Two-electron density-matrix bounds for the H₅⁻ bipyramid at 2.5 Å, (6e, 8o)

The 5 protons form a trigonal bipyramid (apexes last), whose edges all have the length 2.5 Å. H is the Coulomb Hamiltonian of 6 electrons in the 8 natural orbitals of a ¹A₁ CASSCF/cc-pVDZ solution. This finite model is defined by its integrals in double precision, and its lower bounds say nothing about the continuum.

Orbitals (C2v labels; main atomic weights; outer means beyond the valence shells):
1 (a₁): σ; H1 1s 59%, H4/H5 1s 21%
2 (b₂): nonbonding; H4/H5 1s 98%
3 (b₁): σ*
4 (a₁): σ*; H2/H3 1s 81%, H1 1s 14%
5 (a₁): σ*; H4/H5 1s 76%, H1 1s 22%
6 (a₁): outer H1 s
7 (b₁): outer H2/H3 s
8 (a₁): outer H1 p

The determinant Φ with occupations |22200000⟩ lies at −2.1541 hartree. E is H's lowest singlet eigenvalue, in millihartree (mEh) from there, and −E will be called the correlation energy. How closely does each positivity condition bound E, and what does it forbid?

Energy bounds are rounded outwards (lower ones down, upper ones up). The gaps and percentages that follow come from the printed numbers, and are rounded down where marked ≥.

⟨H⟩ is linear in the one- and two-electron density matrices (the moments), so its minimum under conditions that every state obeys is a lower bound, here certified in interval arithmetic. The minimizing moments are called the optimum. With annihilators a, occupations n = a†a and their total N, ⟨B†B⟩ ≥ 0 for any linear combination B of monomials aa (D), a†a† (Q) or a†a (G). For aaa (T1) or a†aa (T2), the three-electron terms cancel in ⟨B†B + BB†⟩ ≥ 0. The moments are spin-invariant, and obey the sum rules ⟨X(N − 6)⟩ = ⟨XS_z⟩ = 0 for X = 1 or a†a. So the 6 electrons form 6 singlet and 9 triplet pairs, and the 10 holes 15 and 30. The 421 distinct moments fill blocks of these sizes.
operators | A₁ | A₂ | B₁ | B₂
D, Q, spin 0 | 19 | 2 | 10 | 5
D, Q, spin 1 | 11 | 2 | 10 | 5
G, spin 0 | 30 | 4 | 20 | 10
G, spin 1 | 30 | 4 | 20 | 10
T1, spin 1/2 | 65 | 20 | 54 | 29
T1, spin 3/2 | 15 | 10 | 20 | 11
T2, spin 1/2 | 200 | 60 | 164 | 88
T2, spin 3/2 | 80 | 30 | 74 | 40

H couples Φ by V = 176 mEh to a function with occupations |22020000⟩ that lies Δ = 8 above it, so those two alone reach about Δ/2 − √(V² + Δ²/4) = −172. Full CI (366 ¹A₁ functions) gives a state Ψ with the leading weights |22200000⟩ 0.348, |22020000⟩ 0.318, |20202000⟩ 0.151, |20022000⟩ 0.109, |02211000⟩ 0.011, |02202000⟩ 0.0074 and occupations 1.896, 1.440, 1.095, 0.932, 0.608, 0.020, 0.007, 0.001. With such a weight, Φ may lie well above the Hartree–Fock determinant, which would make relative gaps look smaller. Another singlet lies only about 22 mEh higher, so an optimum may resemble a mixture of states more than Ψ. Ψ proves E ≤ −333.035 and is numerically exact, so a lower bound's gap to that is its own slack. Among cheaper upper bounds, CISD (47 functions) gives −249, CISDT (127 functions) gives −274 and CISDTQ (261 functions) gives −330.1.

In the ladder, Pauli caps each spin orbital at one electron. An eigenvalue is the least value of a condition's mean square over B with coefficients of norm 1, and the last column has those below −10⁻⁵ of the next two conditions, at each optimum.
conditions | E ≥ | gap | gap over −E | seconds | eigenvalues
D | −1441 | 1107.965 | 333% | 0.2 | Q −2.0, G −6.0
D+Pauli | −1204 | 870.965 | 262% | 0.2 | Q −1.0, G −3.9
DQ | −485.1 | 152.065 | 46% | 0.2 | G −1.0, T1 −0.46
DG | −411.3 | 78.265 | 24% | 0.3 | Q −0.20, T1 −0.20
DQG | −353.2 | 20.165 | 6.1% | 0.4 | T1 −0.11, T2 −0.13
DQG+T1 | −337.84 | 4.805 | 1.4% | 0.8 | T2 −0.030
DQG+T2 | −334.388 | 1.353 | 0.41% | 4.1 | T1 −0.0053
DQG+T1+T2 | −333.704 | 0.669 | 0.20% | 4.6 | –

D alone lets orbital 2 [nonbonding] hold 3.00 electrons, and Pauli closes 21% of the D gap.

The D+Pauli optimum violates Q, for example on orbitals 2 [nonbonding] and 5 [σ*]. Take B₁ = a†₂↑a†₅↓ and B₂ = a†₂↓a†₅↑.
rounded mean of | Ψ | D+Pauli
B₁†B₁ = (1−n₂↑)(1−n₅↓) = 1 − n₂↑ − n₅↓ + n₂↑n₅↓ | 0.006 | −0.138
B₂†B₂ = (1−n₂↓)(1−n₅↑) = 1 − n₂↓ − n₅↑ + n₂↓n₅↑ | 0.006 | −0.138
B₁†B₂ = a₅↓a₂↑a†₂↓a†₅↑ = a†₂↓a†₅↑a₅↓a₂↑ | 0.000 | 0.629
The last column's −0.138 for B₁ is already impossible, and the cross term makes it worse. For B = B₁ − B₂, ⟨B†B⟩ = −0.138 − 0.138 − 2×0.629 = −1.534, against 0.012 in Ψ. In all, Q closes 83% of the D+Pauli gap. Imposing this 2×2 block alone gives E ≥ −1098, or 15% of the gain from Q. All of Q on these 2 orbitals gives E ≥ −1090, or 16% of that gain.

The DQ optimum violates G, for example on orbitals 2 [nonbonding] and 5 [σ*]. Take B₁ = a†₅↓a₂↓ and B₂ = a†₂↑a₅↑.
rounded mean of | Ψ | DQ
B₁†B₁ = n₂↓(1−n₅↓) = n₂↓ − n₂↓n₅↓ | 0.690 | 0.072
B₂†B₂ = (1−n₂↑)n₅↑ = n₅↑ − n₂↑n₅↑ | 0.274 | 0.043
B₁†B₂ = a†₂↓a₅↓a†₂↑a₅↑ = a†₂↑a†₂↓a₅↓a₅↑ | −0.423 | −0.644
In the last column the cross term's size exceeds the Cauchy–Schwarz limit √(0.072×0.043) = 0.056. For B = B₁ + B₂, ⟨B†B⟩ = 0.072 + 0.043 − 2×0.644 = −1.173, against 0.118 in Ψ. In all, G closes 87% of the DQ gap. Imposing this 2×2 block alone gives E ≥ −451.3, or 26% of the gain from G. All of G on these 2 orbitals gives E ≥ −430.2, or 42% of that gain.

The DG optimum violates Q, for example on orbitals 1 [σ] and 3, 4 [σ*]. Take B₁ = a†₄↑a†₄↓, B₂ = a†₃↑a†₃↓ and B₃ = a†₁↑a†₁↓.
rounded mean of | Ψ | DG
B₁†B₁ = (1−n₄↑)(1−n₄↓) = 1 − n₄↑ − n₄↓ + n₄↑n₄↓ | 0.515 | 0.323
B₂†B₂ = (1−n₃↑)(1−n₃↓) = 1 − n₃↑ − n₃↓ + n₃↑n₃↓ | 0.449 | 0.165
B₃†B₃ = (1−n₁↑)(1−n₁↓) = 1 − n₁↑ − n₁↓ + n₁↑n₁↓ | 0.041 | 0.031
B₁†B₂ = a₄↓a₄↑a†₃↑a†₃↓ = a†₃↑a†₃↓a₄↓a₄↑ | −0.471 | −0.194
B₁†B₃ = a₄↓a₄↑a†₁↑a†₁↓ = a†₁↑a†₁↓a₄↓a₄↑ | −0.050 | −0.129
B₂†B₃ = a₃↓a₃↑a†₁↑a†₁↓ = a†₁↑a†₁↓a₃↓a₃↑ | 0.045 | −0.095
For B = B₁ + B₂ + B₃, the last column gives ⟨B†B⟩ = 0.323 + 0.165 + 0.031 − 2×0.194 − 2×0.129 − 2×0.095 = −0.317, against 0.053 in Ψ. In all, Q closes 74% of the DG gap. Imposing this 3×3 block alone gives E ≥ −410.3, or 1.7% of the gain from Q. All of Q on these 3 orbitals gives E ≥ −399.9, or 20% of that gain.

The DQG optimum violates T1, for example on orbitals 3, 4 [σ*]. For B = a₄↑a₃↓a₃↑ (braces are anticommutators), {B†, B} = n₃↑n₃↓n₄↑ + (1−n₃↑)(1−n₃↓)(1−n₄↑) = 1 − n₃↑ − n₃↓ − n₄↑ + n₃↑n₃↓ + n₃↑n₄↑ + n₃↓n₄↑ has the mean 0.025 in Ψ, but −0.031 in that optimum. In all, T1 closes 76% of the DQG gap. Imposing this inequality alone gives E ≥ −352.78, or 2.7% of the gain from T1. All of T1 on these 2 orbitals gives E ≥ −352.78, or 2.7% of that gain.

The DQG optimum violates T2, for example on orbitals 3, 4, 5 [σ*]. Take B₁ = a†₅↓a₅↑a₃↑ and B₂ = a†₅↓a₄↑a₃↑.
rounded mean of | Ψ | DQG
{B₁†, B₁} = n₃↑n₅↑(1−n₅↓) + (1−n₃↑)(1−n₅↑)n₅↓ = n₅↓ + n₃↑n₅↑ − n₃↑n₅↓ − n₅↑n₅↓ | 0.016 | 0.012
{B₂†, B₂} = n₃↑n₄↑(1−n₅↓) + (1−n₃↑)(1−n₄↑)n₅↓ | 0.014 | 0.005
{B₁†, B₂} = [n₃↑(1−n₅↓) − (1−n₃↑)n₅↓]a†₅↑a₄↑ = (n₃↑ − n₅↓)a†₅↑a₄↑ | 0.007 | 0.042
In the last column the cross term's size exceeds the Cauchy–Schwarz limit √(0.012×0.005) = 0.008. For B = B₁ − B₂, ⟨B†B + BB†⟩ = 0.012 + 0.005 − 2×0.042 = −0.067, against 0.016 in Ψ. In all, T2 closes 93% of the DQG gap. Imposing this 2×2 block alone gives E ≥ −352.83, or 2.0% of the gain from T2. All of T2 on these 3 orbitals gives E ≥ −350.92, or 12% of that gain.

The DQG+T1 optimum violates T2, for example on orbitals 1 [σ] and 3, 5 [σ*]. Take B₁ = a†₁↓a₅↑a₃↑, B₂ = a†₃↓a₅↑a₁↑, B₃ = a†₅↓a₅↑a₃↑ and B₄ = a†₁↓a₃↑a₁↑.
rounded mean of | Ψ | DQG+T1
{B₁†, B₁} = (1−n₁↓)n₃↑n₅↑ + n₁↓(1−n₃↑)(1−n₅↑) = n₁↓ − n₁↓n₃↑ − n₁↓n₅↑ + n₃↑n₅↑ | 0.3392 | 0.2995
{B₂†, B₂} = n₁↑(1−n₃↓)n₅↑ + (1−n₁↑)n₃↓(1−n₅↑) | 0.1290 | 0.0869
{B₃†, B₃} = n₃↑n₅↑(1−n₅↓) + (1−n₃↑)(1−n₅↑)n₅↓ | 0.0157 | 0.0235
{B₄†, B₄} = n₁↑(1−n₁↓)n₃↑ + (1−n₁↑)n₁↓(1−n₃↑) | 0.0091 | 0.0089
{B₁†, B₂} = −[n₅↑ + (1−n₅↑)]a†₃↑a†₃↓a₁↓a₁↑ = −a†₃↑a†₃↓a₁↓a₁↑ | −0.0452 | −0.0426
{B₁†, B₃} = −[n₃↑n₅↑ − (1−n₃↑)(1−n₅↑)]a†₅↓a₁↓ = (1 − n₃↑ − n₅↑)a†₅↓a₁↓ | −0.0022 | −0.0255
{B₁†, B₄} = −[(1−n₁↓)n₃↑ − n₁↓(1−n₃↑)]a†₅↑a₁↑ = (n₁↓ − n₃↑)a†₅↑a₁↑ | −0.0020 | −0.0200
{B₂†, B₃} = −[n₅↑ + (1−n₅↑)]a†₁↑a†₅↓a₃↓a₃↑ = −a†₁↑a†₅↓a₃↓a₃↑ | −0.0039 | −0.0187
{B₂†, B₄} = [n₁↑ + (1−n₁↑)]a†₁↓a†₅↑a₃↓a₃↑ = a†₁↓a†₅↑a₃↓a₃↑ | −0.0039 | −0.0187
{B₃†, B₄} = −[n₃↑ + (1−n₃↑)]a†₁↓a†₅↑a₅↓a₁↑ = −a†₁↓a†₅↑a₅↓a₁↑ | 0.0031 | −0.0043
For B = B₁ + 2B₂ + 3B₃ + 5B₄, the last column gives ⟨B†B + BB†⟩ = 0.2995 + 4×0.0869 + 9×0.0235 + 25×0.0089 − 4×0.0426 − 6×0.0255 − 10×0.0200 − 12×0.0187 − 20×0.0187 − 30×0.0043 = −0.1697, against 0.9782 in Ψ. In all, T2 closes 86% of the DQG+T1 gap. Imposing this 4×4 block alone gives E ≥ −337.82, or 0.5% of the gain from T2. All of T2 on these 3 orbitals gives E ≥ −337.81, or 0.7% of that gain.

The optima's moments, here and above, are uncertified. In this selection, n with no arrow counts both spins, and S is an orbital's spin.
rounded mean of | Ψ | DQG+T1+T2 | DQG+T1 | DQG | DQ
n₁ | 1.896 | 1.887 | 1.839 | 1.822 | 1.736
n₂ | 1.440 | 1.433 | 1.450 | 1.417 | 1.043
n₃ | 1.095 | 1.094 | 1.141 | 1.053 | 1.124
n₄ | 0.932 | 0.936 | 0.909 | 1.004 | 1.053
n₅ | 0.608 | 0.621 | 0.630 | 0.668 | 0.985
n₆ | 0.020 | 0.021 | 0.021 | 0.021 | 0.031
n₇ | 0.007 | 0.008 | 0.010 | 0.014 | 0.024
n₈ | 0.001 | 0.001 | 0.001 | 0.001 | 0.004
a†₄↑a†₄↓a₃↓a₃↑ | −0.471 | −0.444 | −0.402 | −0.342 | −0.513
a†₅↑a†₅↓a₂↓a₂↑ | −0.423 | −0.398 | −0.366 | −0.290 | −0.644
a†₅↑a†₅↓a₁↓a₁↑ | −0.092 | −0.089 | −0.095 | −0.074 | 0.143
S₄·S₅ | −0.012 | −0.028 | −0.051 | −0.027 | −0.031
S₁·S₄ | −0.010 | −0.013 | −0.011 | −0.014 | 0.029

So −333.704 ≤ E ≤ −333.035. CISD provably holds at least 249/353.2 ≥ 70.4% of the correlation energy by DQG, and 249/333.704 ≥ 74.6% by DQG+T1+T2.